Which of these steps are valid? Checking proposed lower bounds for the ³P° energy of Sr³²⁺

In Sr³²⁺, N = 6 electrons move around a fixed nucleus of charge Z = 38. In atomic units their nonrelativistic Hamiltonian is H = Σ h_i + Σ 1/r_ij, with h = −½∇² − Z/r and the second sum over the 15 pairs. We bound E, the lowest energy with total spin S = 1, orbital angular momentum L = 1 and odd parity, in the continuum and not just in a basis set. H conserves those and the z components of S and L, so we fix them all. States and levels of H always mean those of this sector. Working is shown rounded, but the final bounds have been verified in interval arithmetic from the exact integrals. Bounds on E are rounded outwards, and other bounds may be too. Some working uses unrounded values, so its last digits may not match, and a number printed as zero may only be small.

Shells and pairs
The levels of h are −Z²/2n², which is −722 for the K shell (1s) and −180.5 for the L shell (2s and 2p). Call everything orthogonal to them external, or X. There h ≥ −Z²/18 = −80.2. The lowest occupation of the shells is K²L⁴, with a one-electron energy of −(3/2)Z² = −2166. Its only ³P° term comes from the configuration 1s² 2s 2p³. Call it Φ. Here are the hydrogenic pair states, with the mean number of pairs that Φ has in each.
pair | number | ⟨r₁₂⟩ | ⟨1/r₁₂⟩
1s² ¹S | 1 | 0.05757 | 23.75
1s2s ¹S | 1/2 | 0.1624 | 8.809
1s2s ³S | 3/2 | 0.1648 | 7.141
1s2p ¹P° | 3/2 | 0.1344 | 9.875
1s2p ³P° | 9/2 | 0.1416 | 8.578
2s² ¹S | 0 | 0.2228 | 5.715
2s2p ¹P° | 1/2 | 0.1770 | 7.273
2s2p ³P° | 5/2 | 0.2344 | 5.047
2p² ¹S | 2/3 | 0.1798 | 8.238
2p² ³P | 3/2 | 0.1900 | 6.234
2p² ¹D | 5/6 | 0.1859 | 7.036
The pairs 2s² ¹S and 2p² ¹S have the same symmetry. The element between them is 0.04968 for r₁₂.

The upper bound
Summed over the pairs, the repulsion is 23.75 + (1/2)·8.809 + (3/2)·7.141 + (3/2)·9.875 + (9/2)·8.578 + (1/2)·7.273 + (5/2)·5.047 + (2/3)·8.238 + (3/2)·6.234 + (5/6)·7.036 = 129.2, so the hydrogenic state has the energy −2036.8. With Z − q in place of Z in its orbitals, it has −(3/2)(Z² − q²) + 3.401(Z − q). That is least at q = 1.13, and gives E ≤ −2038.6. Hydrogenic orbitals with the separate charges 37.6 for 1s, 36.4 for 2s and 35.3 for 2p, made orthogonal in order of n, give E ≤ −2040.0.

A valid lower bound to start from
Bazley's inequality says that 1/r₁₂ ≥ Π(Π r₁₂ Π)⁻¹Π for any projector Π on pair states. For each pair we may choose Π according to where the other electrons are, since that commutes with everything that acts on the pair. Take Π to project on the KK, KL or LL pair states, whichever makes the number of K electrons 2. The resulting Hamiltonian conserves the occupation of the shells. With two K electrons, each pair within the K and L shells keeps a repulsion of 1/⟨r₁₂⟩. The exception is 2s² ¹S with 2p² ¹S, whose 2 × 2 matrix has to be inverted. That gives them 4.784 and 5.927, with −1.322 between them. All other pairs keep nothing.

Φ keeps a repulsion of 17.37 + (1/2)·6.158 + (3/2)·6.069 + (3/2)·7.439 + (9/2)·7.061 + (1/2)·5.649 + (5/2)·4.267 + (2/3)·5.927 + (3/2)·5.264 + (5/6)·5.379 = 102.3, which gives an energy of −2063.7. Each other occupation that occurs in the sector has a floor under its energy.
occupation | one-electron energy ≥ | lowest term | repulsion kept | floor
K²L³X | −2065.7 | 1s² 2s² 2p with 1s² 2p³ ²P° | 69.9 | −1995.8
K²L²X² | −1965.4 | 1s² 2s² with 1s² 2p² ¹S | 46.2 | −1919.2
Of the remaining occupations that symmetry doesn't rule out, K²LX³ has the lowest floor, −1835.6.
So −2063.7 ≤ E ≤ −2040.0. Here, as exercises, are some proposals for other steps that a proof might take. We set them knowing the answers, and any of them may be wrong on purpose. An operator inequality has to hold in every state, so one test function can refute it, but only an argument can confirm it.

Proposal 1
Bound the repulsion from above by the kinetic energy, so as to control a term of the wrong sign. For triplet pairs such as 1s2s ³S, use 1/r₁₂ ≤ 0.0083(−½∇₁² − ½∇₂²) + 3.8.
Check: In that state the two sides are 7.14 and 11.3. The pair's kinetic energy is that of its centre of mass, which can be as small as we like, plus −∇² in the relative position. A triplet's relative motion has odd angular momentum, at least l = 1. So we need the lowest such level of the hydrogenic operator −0.0083∇² − 1/r, which is −1/(16·0.0083) = −7.53, to be at least −3.8. The step is false.

Proposal 2
Suppose that an outer electron feels the screening potential 3.5/(r + 0.02). Make its levels exactly solvable, with 3.5/(r + 0.02) ≥ 1.4/r − 0.0028/r².
Check: Multiplied by r²(r + 0.02), this says that 2.10r² − 0.0252r + 0.0000560 ≥ 0. That needs 0.0252 to be at most 2√(2.10·0.0000560) = 0.0217. So the step is false. At r = 0.00600 the two sides are 135 and 156.

Proposal 3
Replace the repulsion by a simpler function, with 1/r₁₂ ≥ 9.2 − 81r₁₂².
Check: The function 1/r + 81r² is least where r³ = 1/(2·81), or r = 0.183, and there it is 3/2r = 8.18. That has to be at least 9.2, so the step is false. Summed over the pairs of Φ, the right side has the mean 15·9.2 − 81·0.505 = 97.1, against the 102 that Bazley's inequality keeps.

Proposal 4
Remove the angles, with 1/r₁₂ ≥ 0.6/max(r₁, r₂).
Check: The mean of 1/r₁₂ over directions is 1/max(r₁, r₂), which has the sum 133 in Φ. But the inequality has to hold in every direction. With the electrons on opposite sides at the same radius r, it needs 1/2r ≥ 0.6/r. So the step is false. The coefficient can be at most 1/2.

Proposal 5
Keep part of the repulsion in all the other pair states too. With ψ = 1s2p ³P°, V = 1/r₁₂ and Q = 1 − |ψ⟩⟨ψ|, use V ≥ 5.7|ψ⟩⟨ψ| + 0.6QVQ.
Check: Bazley's loss Δ = 8.578 − 1/0.1416 = 1.52 is a Schur complement: it is what the coupling QVψ costs when all of QVQ is there to resist it. With only 0.4 of QVQ left, the cost is Δ/0.4 = 3.79, and it is reached by f = [1 + c(r₁₂ − ⟨r₁₂⟩)]ψ with c = 1/(0.4⟨r₁₂⟩) = 17.7. So ψ can keep up to 4.787, and the step is false.

Proposal 6
Use Temple's inequality, E ≥ μ − σ²/(β − μ), where μ and σ² are the mean and variance of H in Φ. For the second level β, take the one-electron energy of K²L³X.
Check: Here μ = −2036.8 and σ² = 1155. With β = −2065.7, the formula gives −1996.9. The inequality needs β to be above μ, and no higher than the true second level. The second condition holds, since the repulsion is positive. But the first fails, and the result is above our upper bound, so the step is false. A better β is available. What we have proved is that H is at least −1995.9 on the sector's states orthogonal to Φ, so by the min-max principle its second level is at least that. With that β, Temple's inequality gives E ≥ −2065.0.